Delsarte–Yudin bounds for 126 particles on the sphere S² with the Riesz repulsion 1/√r

N = 126 classical particles lie on the unit sphere in ℝ³, and r is the chord between two. The energy E sums 1/√r over all 7875 pairs, and E₀ is its minimum.

Bounds are rounded outwards (lower ones down, upper ones up). Gaps come from the printed bounds, and shares of the gap are rounded so that they add up.

With t = x·y = 1 − r²/2, a pair has f(t) = 1/(2 − 2t)^(1/4). The zonal polynomials of S² are P₁ = t, P₂ = (3t² − 1)/2, P₃ = (5t³ − 3t)/2, P₄ = (35t⁴ − 30t² + 3)/8, P₅ = (63t⁵ − 70t³ + 15t)/8, P₆ = (231t⁶ − 315t⁴ + 105t² − 5)/16, P₇ = (429t⁷ − 693t⁵ + 315t³ − 35t)/16, … By the addition theorem, each structure factor S_k = 1 + (1/63) Σ_pairs P_k(t) is a sum of squares. For h = Σ c_k P_k,
E = 7938 c₀ − 63 h(1) + Σ_pairs (f − h) + 63 Σ_(k≥1) c_k S_k,
so E₀ ≥ 7938 c₀ − 63 h(1) if h ≤ f and c₁, c₂, … ≥ 0.

Where should h touch f? The uniform moments are ⟨t^j⟩ = 0, 1/3, 0, 1/5, 0, 1/7, 0, 1/9, 0, … If S₁ to S_m vanished, a particle's 125 partners would have Σ t^j = 126⟨t^j⟩ − 1 = −1, 41, −1, 121/5, −1, 17, −1, 13, −1, … up to j = m. Rule m, the Gauss or Radau quadrature for these sums, puts w partners at each root t of a polynomial. As f's derivatives are nonnegative, its Hermite interpolant there is an h ≤ f. Each has c_k ≥ 0, and proves E₀ ≥ 63 Σ w f. The last column is the rule's own 1 + Σ w P_(m+1)(t), which no real configuration can make negative. The table skips some m, and its entries are calculated from the unrounded t and w.
m | polynomial | t (w) | f(t) | lower bound | S_(m+1)
1 | 125t + 1 | −0.008 (125) | 0.8392 | 6608 | −61
2 | (t + 1)(31t − 10) | −1 (31.24), 10/31 (93.76) | 0.7071, 0.9269 | 6866 | −68
3 | 61t² + t − 20 | −0.581 (62.48), 0.564 (62.52) | 0.7499, 1.035 | 7028 | −47
4 | (t + 1)(50t² − 19t − 10) | −1 (13.88), −0.296 (64.03), 0.676 (47.09) | 0.7071, 0.7881, 1.114 | 7103 | −50
6 | (t + 1)(665t³ − 265t² − 285t + 53) | −1 (7.8), −0.579 (41.06), 0.170 (48.48), 0.807 (27.65) | 0.7071, 0.7501, 0.8811, 1.269 | 7189.9 | −41
7 | 1925t⁴ + 70t³ − 1620t² − 30t + 159 | −0.862 (21.71), −0.346 (40.7), 0.328 (40.72), 0.845 (21.87) | 0.7198, 0.7807, 0.9286, 1.340 | 7214.1 | −34
13 | 4719t⁷ + 429t⁶ − 7425t⁵ − 495t⁴ + 3285t³ + 135t² − 355t − 5 | −0.950 (8.04), −0.745 (17.37), −0.414 (23.72), −0.014 (25.97), 0.386 (23.75), 0.718 (17.49), 0.928 (8.66) | 0.7116, 0.7316, 0.7711, 0.8380, 0.9501, 1.154, 1.621 | 7262.33 | −23
19 | degree 10 | −0.975 (3.95), −0.873 (8.86), …, 0.614 (14.13), 0.810 (10.48), 0.942 (6.06) | 0.7093, 0.7188, …, 1.067, 1.274, 1.715 | 7267.720 | −4.7
20 | degree 11 | −1 (0.87), −0.950 (5.31), …, 0.617 (13.87), 0.811 (10.37), 0.942 (6.04) | 0.7071, 0.7116, …, 1.069, 1.276, 1.716 | 7267.741 | 9.3
At m = 21, the rule has a root outside (−1, 1). Rule 20 has S₂₂ = 22, S₂₃ = −11, S₂₄ = −4.9, S₂₅ = 1.4, S₂₆ = −1.5.

For an explicit h of degree 6, round the nodes to −1, −0.6, −0.6, 0.2, 0.2, 0.8, 0.8 (doubled where h is tangent). Calculated unrounded and shown to 5 decimals, f's divided differences are
order 0: 0.70711, 0.74767, 0.74767, 0.88914, 0.88914, 1.25743, 1.25743
order 1: 0.10142, 0.11682, 0.17683, 0.27786, 0.61382, 1.57179
order 2: 0.03851, 0.07501, 0.12628, 0.55994, 1.59661
order 3: 0.03041, 0.06409, 0.30976, 1.72778
order 4: 0.02806, 0.17548, 1.01287
order 5: 0.0819, 0.59814
order 6: 0.2868
h = 0.70711 + 0.10142(t + 1) + 0.03851(t + 1)(t + 0.6) + 0.03041(t + 1)(t + 0.6)² + 0.02806(t + 1)(t + 0.6)²(t − 0.2) + 0.0819(t + 1)(t + 0.6)²(t − 0.2)² + 0.2868(t + 1)(t + 0.6)²(t − 0.2)²(t − 0.8)
= 0.83844 + 0.228t + 0.13942t² − 0.07017t³ − 0.03102t⁴ + 0.3687t⁵ + 0.2868t⁶
= 0.91968 + 0.34391 P₁ + 0.21179 P₂ + 0.1358 P₃ + 0.0823 P₄ + 0.04682 P₅ + 0.01986 P₆.
Here f − h = (t + 1)(t + 0.6)²(t − 0.2)²(t − 0.8)² f⁽⁷⁾(ξ)/5040 ≥ 0, h(1) = 1.7602 and E₀ ≥ 7189.

Rule 20 violates S₂₃ ≥ 0. Linear programs go further, with h ≤ f proved in interval arithmetic.
degree | k > 20 held at S_k ≈ 0 | nearest shells t (w) with w ≥ 0.01, uncertified | lower bound | next S_k ≤ −0.002 (k ≤ 50) | seconds
23 | 23 | 0.618 (13.83), 0.811 (10.36), 0.942 (6.04) | 7267.743 | S₂₄ = −15 | 0.2
24 | 23, 24 | 0.619 (13.71), 0.812 (10.33), 0.942 (6.04) | 7267.748 | S₂₅ = −15 | 0.2
25 | 23, 24, 25 | 0.622 (13.42), 0.812 (10.27), 0.942 (6.03) | 7267.755 | S₂₆ = −12 | 0.1
26 | 23, 24, 25, 26 | 0.627 (12.83), 0.813 (10.19), 0.942 (6.02) | 7267.762 | S₂₇ = −13 | 0.2
50 | 23, 24, 25, 26, 27, 28, 29, 30, 31, 32, 33, 34, 35, 39, 40, 45, 46, 47, 48, 49, 50 | 0.78 (5.72), 0.833 (5.42), 0.943 (5.88) | 7267.853 | – | 0.5

The best of 575 numerical descents has, numerically, the point group D4, 17 kinds of site and the Delaunay coordinations 4 (×2), 5 (×16), 6 (×100), 7 (×8), with t from −1 to 0.951. Its verified energy gives 7267.853 ≤ E₀ ≤ 7268.125. Random positions average 7424.6, so the correlation energy (the amount that the upper bound saves) is 156.5. Relative to the correlation energy, the gap is 422% at degree 1, 257% at 2, 153% at 3, 106% at 4, 50% at 6, 35% at 7, 3.7% at 13, 0.26% at 19, 0.25% at 20, 0.24% at 23, 0.24% at 24, 0.24% at 25, 0.23% at 26 and 0.17% at 50.

Of the remaining gap of 0.272, Σ (f − h) supplies 46.3% (all shares are uncertified, and from unrounded values). Here the trial's pairs are assigned to the relaxed optimum's nearest shell in t, for the first 7 of 21:
r | partners, relaxed | partners, trial | share of gap
0.338 | 5.88 | 6.03 | 38.1%
0.577 | 5.42 | 5.02 | 1.7%
0.663 | 5.72 | 6.1 | 0.3%
0.862 | 9.46 | 9.02 | 0.2%
0.953 | 5.14 | 5.84 | under 0.1%
1.054 | 2.12 | 2.79 | under 0.1%
1.134 | 11.1 | 8.7 | under 0.1%
The S_k supply 53.7%, with 29.0% from those that the next table leaves out. Forbidding P_k at degree 50 adds the last column to the relative gap. A 0 means zero within the solvers' tolerance.
k | c_k | relaxed S_k | trial S_k | share of gap | loss
1 | 0.384 | 0 | 0 | 0% | 884%
2 | 0.273 | 0 | 7.9×10⁻⁷ | under 0.1% | 362%
16 | 0.00438 | 0 | 0.087 | 8.9% | 1.1%
18 | 0.00108 | 0 | 0.049 | 1.2% | 0.26%
19 | 0.000417 | 0 | 0.68 | 6.6% | 0.068%
20 | 0 | 3.3 | 6.0 | 0% | 0
21 | 0 | 13 | 7.8 | 0% | 0
22 | 0 | 1.2 | 1.0 | 0% | 0
23 | 0.000213 | 0 | 0.78 | 3.9% | 0.041%
25 | 0.000463 | 0 | 0.38 | 4.1% | 0.039%

No slack term can exceed the gap, so a ground state has every r ≥ 0.15 (by interval bounds on the last f − h; the trial's least is 0.312) and S₁ ≤ 0.272/(63c₁) ≤ 0.012, or |Σx| ≤ 1.3.